Anticommutation bounds for the Kitaev–Heisenberg model on a 10-site fragment of the face-centred cubic lattice

With Pauli matrices X, Y, Z on 10 sites, H is the sum of
−4XᵢXⱼ − YᵢYⱼ − ZᵢZⱼ on i–j = 1–5, 3–4, 6–10, 7–8
−XᵢXⱼ − 4YᵢYⱼ − ZᵢZⱼ on i–j = 1–4, 2–5, 6–9, 7–10
−XᵢXⱼ − YᵢYⱼ − 4ZᵢZⱼ on i–j = 1–2, 4–6, 5–7, 9–10
Bound its lowest eigenvalue E₀.

Bounds, including those on the stars' eigenvalues, are rounded outwards (lower ones down, upper ones up). Percentages come from the printed bounds.

The 36 terms alone give E₀ ≥ −12×4 − 24×1 = −72. If strings P anticommute in pairs, (Σ cP)² = Σ c². Split H into such groups, and add up their minima:
  −4X₁X₅ − 4Y₂Y₅ − 4Z₁Z₂ ≥ −√48
  −Y₁Y₅ − Z₂Z₅ − X₁X₂ ≥ −√3
  −Z₁Z₅ − X₂X₅ − Y₁Y₂ ≥ −√3
  −4X₃X₄ − 4Y₁Y₄ − 4Z₄Z₆ ≥ −√48
  −Y₃Y₄ − Z₁Z₄ − X₄X₆ ≥ −√3
  −Z₃Z₄ − X₁X₄ − Y₄Y₆ ≥ −√3
  −4X₆X₁₀ − 4Y₆Y₉ − 4Z₉Z₁₀ ≥ −√48
  −Y₆Y₁₀ − Z₆Z₉ − X₉X₁₀ ≥ −√3
  −Z₆Z₁₀ − X₆X₉ − Y₉Y₁₀ ≥ −√3
  −4X₇X₈ − 4Y₇Y₁₀ − 4Z₅Z₇ ≥ −√48
  −Y₇Y₈ − Z₇Z₁₀ − X₅X₇ ≥ −√3
  −Z₇Z₈ − X₇X₁₀ − Y₅Y₇ ≥ −√3
So E₀ ≥ −4×√48 − 8×√3 ≥ −41.570.

Or split H into stars, each with half of each of one site's bonds. Their lowest eigenvalues are at least −3.916 for {1,4,5,6,7,10}, −3.071 for {2,9} and −2.001 for {3,8}, so E₀ ≥ −33.64.

From above, take a stabilizer state with Z₁Z₅ = Z₃Z₄ = Z₆Z₁₀ = Z₇Z₈ = Z₁Z₄ = Z₂Z₅ = Z₆Z₉ = Z₇Z₁₀ = Z₄Z₆ = +1. Then Z₁Z₂ = Z₁Z₅·Z₂Z₅ = +1, Z₅Z₇ = Z₁Z₅·Z₆Z₁₀·Z₁Z₄·Z₇Z₁₀·Z₄Z₆ = +1 and Z₉Z₁₀ = Z₆Z₁₀·Z₆Z₉ = +1. The other 24 terms average 0, as each anticommutes with one of these (X₁X₅ with Z₁Z₄, Y₁Y₅ with Z₁Z₄, X₃X₄ with Z₁Z₄, Y₃Y₄ with Z₁Z₄, X₆X₁₀ with Z₆Z₉, Y₆Y₁₀ with Z₆Z₉, X₇X₈ with Z₇Z₁₀, Y₇Y₈ with Z₇Z₁₀, …). So E₀ ≤ −4×4 − 8×1 = −24.

Diagonalization certifies −28.82087 ≤ E₀ ≤ −28.82086. Relative to that upper bound, the groups are 44% off, the stars 17% and the stabilizer state 17%. A moment bound minimizes ⟨H⟩ requiring only ⟨O†O⟩ ≥ 0, for O in the span of 1 and:
  the 30 single Paulis (75 moments after symmetry): no gain over −72
  the 36 terms, knowing only which anticommute (Lovász): E₀ ≥ −41.570, 44% off
  the terms, with their true products (255 moments): E₀ ≥ −30.669, 6.4% off
  + all strings on a site or bond (585 moments, 0.2 s): E₀ ≥ −30.232, 4.9% off
  + products of touching terms (2262 moments, 6 s): E₀ ≥ −29.022, 0.70% off

Uncertified means of each type of term:
term | Lovász | last relaxation | a ground state
XX on 1–5, 3–4, 6–10, … | 0.577 | 0.517 | 0.524
YY on 1–5, 3–4, 6–10, … | 0.577 | 0.196 | 0.226
ZZ on 1–5, 3–4, 6–10, … | 0.577 | 0.196 | 0.149
XX on 1–4, 2–5, 6–9, … | 0.577 | 0.034 | 0.035
YY on 1–4, 2–5, 6–9, … | 0.577 | 0.521 | 0.526
ZZ on 1–4, 2–5, 6–9, … | 0.577 | 0.280 | 0.269
XX on 1–2, 4–6, 5–7, … | 0.577 | 0.034 | 0.010
YY on 1–2, 4–6, 5–7, … | 0.577 | 0.280 | 0.329
ZZ on 1–2, 4–6, 5–7, … | 0.577 | 0.521 | 0.497